Two-electron density-matrix bounds for cis-diazene (HNNH), (8e, 7o)

The model geometry is planar C2v, with these bond lengths in Å: N1–N2 1.23; N1–H1, N2–H2 1.04. Angle: H1–N1–N2 113°. Dihedral: H1–N1–N2–H2 0°. H is the Coulomb Hamiltonian of 8 electrons in the 7 natural orbitals of a ¹A₁ CASSCF/cc-pVDZ solution, with 4 inner orbitals (3 a₁, 1 b₂) kept full. This finite model is defined by its integrals in double precision, and its lower bounds say nothing about the continuum.

Orbitals (C2v labels; main atomic weights):
1 (b₂): mixed; N 2s 60%, N 2p 39%
2 (a₁): mixed; N 2p 60%, H 1s 33%
3 (b₂): mixed; N 2p 53%, H 1s 43%
4 (b₁): π(N1–N2); N 2p 99%
5 (a₂): π*(N1–N2); N 2p 100%
6 (a₁): σ*(N–H); H 1s 60%, N 2p 23%
7 (b₂): σ*(N–H); H 1s 53%, N 2p 38%

The determinant Φ with occupations |2222000⟩ lies at −109.9958 hartree. E is H's lowest singlet eigenvalue, in millihartree (mEh) from there, and −E will be called the correlation energy. How closely does each positivity condition bound E, and what does it forbid?

Energy bounds are rounded outwards (lower ones down, upper ones up). The gaps and percentages that follow come from the printed numbers, and are rounded down where marked ≥.

⟨H⟩ is linear in the one- and two-electron density matrices (the moments), so its minimum under conditions that every state obeys is a lower bound, here certified in interval arithmetic. The minimizing moments are called the optimum. With annihilators a, occupations n = a†a and their total N, ⟨B†B⟩ ≥ 0 for any linear combination B of monomials aa (D), a†a† (Q) or a†a (G). For aaa (T1) or a†aa (T2), the three-electron terms cancel in ⟨B†B + BB†⟩ ≥ 0. The moments are spin-invariant, and obey the sum rules ⟨X(N − 8)⟩ = ⟨XS_z⟩ = 0 for X = 1 or a†a. So the 8 electrons form 10 singlet and 18 triplet pairs, and the 6 holes 6 and 9. The 203 distinct moments fill blocks of these sizes.
operators | A₁ | A₂ | B₁ | B₂
D, Q, spin 0 | 11 | 5 | 5 | 7
D, Q, spin 1 | 4 | 5 | 5 | 7
G, spin 0 | 15 | 10 | 10 | 14
G, spin 1 | 15 | 10 | 10 | 14
T1, spin 1/2 | 30 | 26 | 26 | 30
T1, spin 3/2 | 9 | 10 | 10 | 6
T2, spin 1/2 | 92 | 79 | 79 | 93
T2, spin 3/2 | 39 | 36 | 36 | 36

H couples Φ by V = 180 mEh to a function with occupations |2220200⟩ that lies Δ = 734 above it, so those two alone reach about Δ/2 − √(V² + Δ²/4) = −42. Full CI (139 ¹A₁ functions) gives a state Ψ with the leading weights |2222000⟩ 0.925, |2220200⟩ 0.043, |2112011⟩ 0.010, |2202002⟩ 0.0035, |0222200⟩ 0.0033, |2202020⟩ 0.0032 and occupations 1.991, 1.977, 1.973, 1.906, 0.102, 0.026, 0.025. Ψ proves E ≤ −95.952 and is numerically exact, so a lower bound's gap to that is its own slack. Among cheaper upper bounds, CISD (29 functions) gives −92.0, CISDT (70 functions) gives −92.2 and CISDTQ (119 functions) gives −95.914.

In the ladder, Pauli caps each spin orbital at one electron. An eigenvalue is the least value of a condition's mean square over B with coefficients of norm 1, and the last column has those below −10⁻⁵ of the next two conditions, at each optimum.
conditions | E ≥ | gap | gap over −E | seconds | eigenvalues
D | −4945 | 4849.048 | 5054% | 0.02 | Q −3.0, G −12
D+Pauli | −3178 | 3082.048 | 3212% | 0.02 | Q −1.0, G −6.0
DQ | −307 | 211.048 | 220% | 0.02 | G −0.67, T1 −0.26
DG | −114.61 | 18.658 | 19% | 0.04 | Q −0.063, T1 −0.056
DQG | −103.57 | 7.618 | 7.9% | 0.05 | T1 −0.0044, T2 −0.0070
DQG+T1 | −98.93 | 2.978 | 3.1% | 0.1 | T2 −0.0030
DQG+T2 | −96.162 | 0.210 | 0.22% | 0.4 | –
DQG+T1+T2 | −96.162 | 0.210 | 0.22% | 0.5 | –

D alone lets orbital 2 [mixed] hold 3.79 electrons, and Pauli closes 36% of the D gap.

The D+Pauli optimum violates Q, for example on orbitals 4 [π(N1–N2)] and 5 [π*(N1–N2)]. For B = a†₄↑a†₅↓, B†B = (1−n₄↑)(1−n₅↓) = 1 − n₄↑ − n₅↓ + n₄↑n₅↓ has the mean 0.002 in Ψ, but −1.000 in that optimum. In all, Q closes 93% of the D+Pauli gap. Imposing this inequality alone gives E ≥ −3083, or 3.3% of the gain from Q. All of Q on these 2 orbitals gives E ≥ −2651, or 18% of that gain.

The DQ optimum violates G, for example on orbitals 2, 3 [mixed]. Take B₁ = a†₃↓a₂↓ and B₂ = a†₂↑a₃↑.
rounded mean of | Ψ | DQ
B₁†B₁ = n₂↓(1−n₃↓) = n₂↓ − n₂↓n₃↓ | 0.013 | 0.095
B₂†B₂ = (1−n₂↑)n₃↑ = n₃↑ − n₂↑n₃↑ | 0.011 | 0.039
B₁†B₂ = a†₂↓a₃↓a†₂↑a₃↑ = a†₂↑a†₂↓a₃↓a₃↑ | 0.005 | −0.218
In the last column the cross term's size exceeds the Cauchy–Schwarz limit √(0.095×0.039) = 0.061. For B = B₁ + B₂, ⟨B†B⟩ = 0.095 + 0.039 − 2×0.218 = −0.302, against 0.034 in Ψ. In all, G closes 96% of the DQ gap. Imposing this 2×2 block alone gives E ≥ −305, or 1.0% of the gain from G. All of G on these 2 orbitals gives E ≥ −304, or 1.5% of that gain.

The DG optimum violates Q, for example on orbitals 1 [mixed], 4 [π(N1–N2)] and 5 [π*(N1–N2)]. Take B₁ = a†₅↑a†₅↓, B₂ = a†₄↑a†₄↓ and B₃ = a†₁↑a†₁↓.
rounded mean of | Ψ | DG
B₁†B₁ = (1−n₅↑)(1−n₅↓) = 1 − n₅↑ − n₅↓ + n₅↑n₅↓ | 0.946 | 0.930
B₂†B₂ = (1−n₄↑)(1−n₄↓) = 1 − n₄↑ − n₄↓ + n₄↑n₄↓ | 0.044 | 0.039
B₃†B₃ = (1−n₁↑)(1−n₁↓) = 1 − n₁↑ − n₁↓ + n₁↑n₁↓ | 0.004 | 0.005
B₁†B₂ = a₅↓a₅↑a†₄↑a†₄↓ = a†₄↑a†₄↓a₅↓a₅↑ | −0.204 | −0.212
B₁†B₃ = a₅↓a₅↑a†₁↑a†₁↓ = a†₁↑a†₁↓a₅↓a₅↑ | −0.057 | −0.118
B₂†B₃ = a₄↓a₄↑a†₁↑a†₁↓ = a†₁↑a†₁↓a₄↓a₄↑ | 0.012 | −0.003
For B = B₁ + 2B₂ + 2B₃, the last column gives ⟨B†B⟩ = 0.930 + 4×0.039 + 4×0.005 − 4×0.212 − 4×0.118 − 8×0.003 = −0.238, against 0.190 in Ψ. In all, Q closes 59% of the DG gap. Imposing this 3×3 block alone gives E ≥ −110.97, or 33% of the gain from Q. All of Q on these 3 orbitals gives E ≥ −110.82, or 34% of that gain.

The DQG optimum violates T1, for example on orbitals 2, 3 [mixed] and 6, 7 [σ*(N–H)]. Take B₁ = a₇↑a₃↓a₂↑ and B₂ = a₆↑a₂↓a₂↑ (braces are anticommutators).
rounded mean of | Ψ | DQG
{B₁†, B₁} = n₂↑n₃↓n₇↑ + (1−n₂↑)(1−n₃↓)(1−n₇↑) = 1 − n₂↑ − n₃↓ − n₇↑ + n₂↑n₃↓ + n₂↑n₇↑ + n₃↓n₇↑ | 0.0068 | 0.0045
{B₂†, B₂} = n₂↑n₂↓n₆↑ + (1−n₂↑)(1−n₂↓)(1−n₆↑) | 0.0066 | 0.0045
{B₁†, B₂} = [n₂↑ + (1−n₂↑)]a†₃↓a†₇↑a₆↑a₂↓ = a†₃↓a†₇↑a₆↑a₂↓ | −0.0057 | −0.0060
In the last column the cross term's size exceeds the Cauchy–Schwarz limit √(0.0045×0.0045) = 0.0045. For B = B₁ + B₂, ⟨B†B + BB†⟩ = 0.0045 + 0.0045 − 2×0.0060 = −0.0030, against 0.0020 in Ψ. In all, T1 closes 61% of the DQG gap. Imposing this 2×2 block alone gives E ≥ −103.51, or 1.3% of the gain from T1. All of T1 on these 4 orbitals gives E ≥ −103.11, or 9.9% of that gain.

The DQG optimum violates T2, for example on orbitals 2 [mixed] and 6, 7 [σ*(N–H)]. Take B₁ = a†₇↓a₆↑a₂↑ and B₂ = a†₆↓a₇↑a₂↑.
rounded mean of | Ψ | DQG
{B₁†, B₁} = n₂↑n₆↑(1−n₇↓) + (1−n₂↑)(1−n₆↑)n₇↓ = n₇↓ + n₂↑n₆↑ − n₂↑n₇↓ − n₆↑n₇↓ | 0.0067 | 0.0045
{B₂†, B₂} = n₂↑(1−n₆↓)n₇↑ + (1−n₂↑)n₆↓(1−n₇↑) | 0.0066 | 0.0044
{B₁†, B₂} = −[n₂↑ + (1−n₂↑)]a†₆↑a†₆↓a₇↓a₇↑ = −a†₆↑a†₆↓a₇↓a₇↑ | −0.0056 | −0.0061
In the last column the cross term's size exceeds the Cauchy–Schwarz limit √(0.0045×0.0044) = 0.0044. For B = B₁ + B₂, ⟨B†B + BB†⟩ = 0.0045 + 0.0044 − 2×0.0061 = −0.0033, against 0.0021 in Ψ. In all, T2 closes 97% of the DQG gap. Imposing this 2×2 block alone gives E ≥ −103.55, or 0.3% of the gain from T2. All of T2 on these 3 orbitals gives E ≥ −103.52, or 0.7% of that gain.

The DQG+T1 optimum violates T2, for example on orbitals 1 [mixed] and 4 [π(N1–N2)]. For B = a†₁↓a₄↑a₁↑, {B†, B} = n₁↑(1−n₁↓)n₄↑ + (1−n₁↑)n₁↓(1−n₄↑) = n₁↓ − n₁↑n₁↓ + n₁↑n₄↑ − n₁↓n₄↑ has the mean 0.0003 in Ψ, but −0.0003 in that optimum. In all, T2 closes 93% of the DQG+T1 gap. Imposing this inequality alone gives E ≥ −98.90, or 1.1% of the gain from T2. All of T2 on these 2 orbitals gives E ≥ −98.90, or 1.1% of that gain.

The optima's moments, here and above, are uncertified. In this selection, n with no arrow counts both spins, and S is an orbital's spin.
rounded mean of | Ψ | DQG+T1+T2 | DQG+T1 | DQG | DQ
n₁ | 1.991 | 1.991 | 1.988 | 1.987 | 1.882
n₂ | 1.977 | 1.977 | 1.977 | 1.975 | 1.695
n₃ | 1.973 | 1.973 | 1.969 | 1.969 | 1.582
n₄ | 1.906 | 1.906 | 1.904 | 1.900 | 1.808
n₅ | 0.102 | 0.102 | 0.107 | 0.112 | 0.329
n₆ | 0.026 | 0.027 | 0.028 | 0.029 | 0.384
n₇ | 0.025 | 0.025 | 0.026 | 0.028 | 0.321
a†₅↑a†₅↓a₄↓a₄↑ | −0.204 | −0.204 | −0.205 | −0.206 | −0.313
a†₇↑a†₇↓a₃↓a₃↑ | −0.060 | −0.061 | −0.064 | −0.064 | −0.351
a†₆↑a†₆↓a₃↓a₃↑ | −0.058 | −0.058 | −0.059 | −0.070 | 0.232
S₂·S₃ | −0.008 | −0.008 | −0.006 | −0.005 | 0.062
S₆·S₇ | −0.008 | −0.008 | −0.006 | −0.004 | 0.094

So −96.162 ≤ E ≤ −95.952. CISD provably holds at least 92.0/103.57 ≥ 88.8% of the correlation energy by DQG, and 92.0/96.162 ≥ 95.6% by DQG+T1+T2.